Sums of squares for the gap of a 4-state chain with a matrix-product ground state

On an infinite chain with the states |0⟩, |1⟩, |2⟩, |3⟩, Ω has amplitudes ⋯A(s₁)A(s₂)⋯, where
A(0) = [[1,0], [0,−2]]
A(1) = [[0,1], [2,0]]
A(2) = [[1,0], [0,1]]
A(3) = [[0,1], [−1,0]]
In H = Σhᵢ, each h projects 2 adjacent sites on the kernel of their density matrix in Ω. Bound the bulk gap Δ.

All bounds are rounded outwards (lower ones down, upper ones up). The percentage width comes from the printed bounds, as does the percentage after “at least”, which is rounded down.

The entries of A(s₁)A(s₂) give the 2-site states that occur in Ω:
(1,1): |00⟩ + |02⟩ + 2|11⟩ − |13⟩ + |20⟩ + |22⟩ + 2|31⟩ − |33⟩
(1,2): |01⟩ + |03⟩ − 2|10⟩ + |12⟩ + |21⟩ + |23⟩ − 2|30⟩ + |32⟩
(2,1): −4|01⟩ + 2|03⟩ + 2|10⟩ + 2|12⟩ + 2|21⟩ − |23⟩ − |30⟩ − |32⟩
(2,2): 4|00⟩ − 2|02⟩ + 2|11⟩ + 2|13⟩ − 2|20⟩ + |22⟩ − |31⟩ − |33⟩
They span 4 of 16 dimensions. Products of length 1 span all 2×2 matrices and 2 sites have exactly 4 zero-energy states. So on any longer stretch those differ only by their end indices, and Ω is the infinite chain's only one. The range of h, split into the parts P that it does not mix, is the orthogonal complement, spanned by these orthogonal vectors (squared norms in brackets):
P₁: φ₁ = |02⟩ + |13⟩ (2); φ₂ = |22⟩ + |33⟩ (2); φ₃ = |00⟩ − |11⟩ + |20⟩ (3); φ₄ = |00⟩ + |02⟩ − |13⟩ − |20⟩ − |22⟩ + |33⟩ (6); φ₅ = |02⟩ − |13⟩ + |22⟩ − 2|31⟩ − |33⟩ (8); φ₆ = |02⟩ − 8|11⟩ − |13⟩ − 8|20⟩ + 5|22⟩ + 6|31⟩ − 5|33⟩ (216)
P₂: φ₇ = |03⟩ − |12⟩ (2); φ₈ = |23⟩ − |32⟩ (2); φ₉ = |01⟩ + |10⟩ + |21⟩ (3); φ₁₀ = |01⟩ + |03⟩ + |12⟩ − |21⟩ − |23⟩ − |32⟩ (6); φ₁₁ = |03⟩ + |12⟩ + |23⟩ + 2|30⟩ + |32⟩ (8); φ₁₂ = |03⟩ + 8|10⟩ + |12⟩ − 8|21⟩ + 5|23⟩ − 6|30⟩ + 5|32⟩ (216)

The transfer map E(X) = ΣA(s)XA(s)ᵀ is [[2,2], [5,5]] on X₁₁,X₂₂ and [[−1,1], [1,−1]] on X₁₂,X₂₁. From (x + 2)x²(x − 7) = 0 its top eigenvalue is λ = 7, with left eigenvector L = diag(1, 1) and right R = diag(2, 5). The next in modulus is −2, so the correlation length is 0.798.

Upper bound. Superpose, with phases zˣ = e^(ikx), the states in which site x has B in place of A, where B(0) = 2e₁₂ + 3e₂₁, B(1) = −2e₁₁ + 2e₂₂, B(2) = 0, B(3) = 0 in matrix units eᵢⱼ. A term of H feels only the copies with B under it, and each φ with N ≠ 0 contributes:
φ | N = ⟨φ|BA + zAB⟩ | tr(N†LNR)/‖φ‖²
φ₁ | e₂₁ | 1
φ₃ | (−2+2z)e₁₂ + (−1+z)e₂₁ | 44/3 − (44/3) cos k
φ₄ | (8−9z)e₂₁ | 145/3 − 48 cos k
φ₅ | (4−4z)e₁₂ + (5−4z)e₂₁ | 121/4 − 30 cos k
φ₆ | (20−20z)e₁₂ + (−27+20z)e₂₁ | 1043/36 − (770/27) cos k
φ₇ | e₂₂ | 5/2
φ₉ | (2−z)e₁₁ + (−1+2z)e₂₂ | 35/3 − (28/3) cos k
φ₁₀ | (8−6z)e₂₂ | 250/3 − 80 cos k
φ₁₁ | (−4+6z)e₁₁ + (5−4z)e₂₂ | 309/8 − 37 cos k
φ₁₂ | (−20+22z)e₁₁ + (−27+28z)e₂₂ | 1037/24 − (1165/27) cos k
The sum 2723/9 − (872/3) cos k, over λ²tr(LR) = 343, is the energy per site: 5339/3087 at k = π. Copies 0,1,2,3 sites apart overlap by 66/49, −296/343, 88/343, −176/2401, and the Fourier sum of all overlaps is the squared norm per site, 6502/1715. So Δ ≤ 0.457. The single mode Σₓe^(ikx)(Oₓ − ⟨O⟩)Ω with O = |1⟩⟨0| and k = π gives 0.762. Optimizing B on 1, 2, 3, 4 sites (12, 48, 192, 768 parameters, 4 s) gives Δ ≤ 0.447938, 0.447938, 0.447938, 0.447938 at k = π.

A short certificate, checked exactly, is M = {h₁,h₂} + 0.3h₁ + 0.29h₂ ≥ 0, with h² = h. The anticommutators have total weight 1 at distance 1, as in H², and farther terms commute and have products ≥ 0. So the translates of M add up to at most H² − 0.41H, and Δ ≥ 0.41.

Lower bounds. Let εₘ be the least nonzero level of m consecutive terms with open ends. Terms more than 1 apart commute, so their products are ≥ 0, and ‖h‖ ≤ 1. Squaring the block and adding its translates, as Knabe did, then gives Δ ≥ (mεₘ − 1)/(m − 1). More flexibly, a semidefinite program makes Σᵢⱼhᵢhⱼ/(m − |i − j|) − γΣhᵢ/m + Y⊗1 − 1⊗Y ≥ 0 on the block, where Y acts on the excited states of m − 1 terms, within each class of strings that they connect. Over all translates Y cancels and only distant products are missing, so H² ≥ γH and Δ ≥ γ.
m | largest matrix | εₘ ≥ | Knabe | unknowns in Y | γ | seconds
2 | 32 | 0.7071 | 0.4142 | 42 | 0.447937 | 0.04
3 | 128 | 0.5979 | 0.396 | – | not run | 0.01
4 | 512 | 0.5449 | 0.3932 | – | not run | 0.3

What mattered at m = 2. Each version of that inequality is limited by a worst block state (uncertified), whose products at distance 0, 1, … add up to about the best γ, in units of its energy.
version | % of its energy in the leading parts of h | products by distance | γ
Y = 0 | P₁: 50, P₂: 50 | 1.000, −0.586 | 0.4143
full | P₂: 59, P₁: 41 | 1.000, −0.552 | 0.447937
The best trial state puts 41, 59% of its energy in P₁, P₂.

So 0.447937 ≤ Δ ≤ 0.447938, a width of under 0.001% of the upper bound. The level ε₄ exceeds Δ by at least 21%. A ring of 7 sites has gap 0.496 (uncertified), but these bounds are for the infinite chain.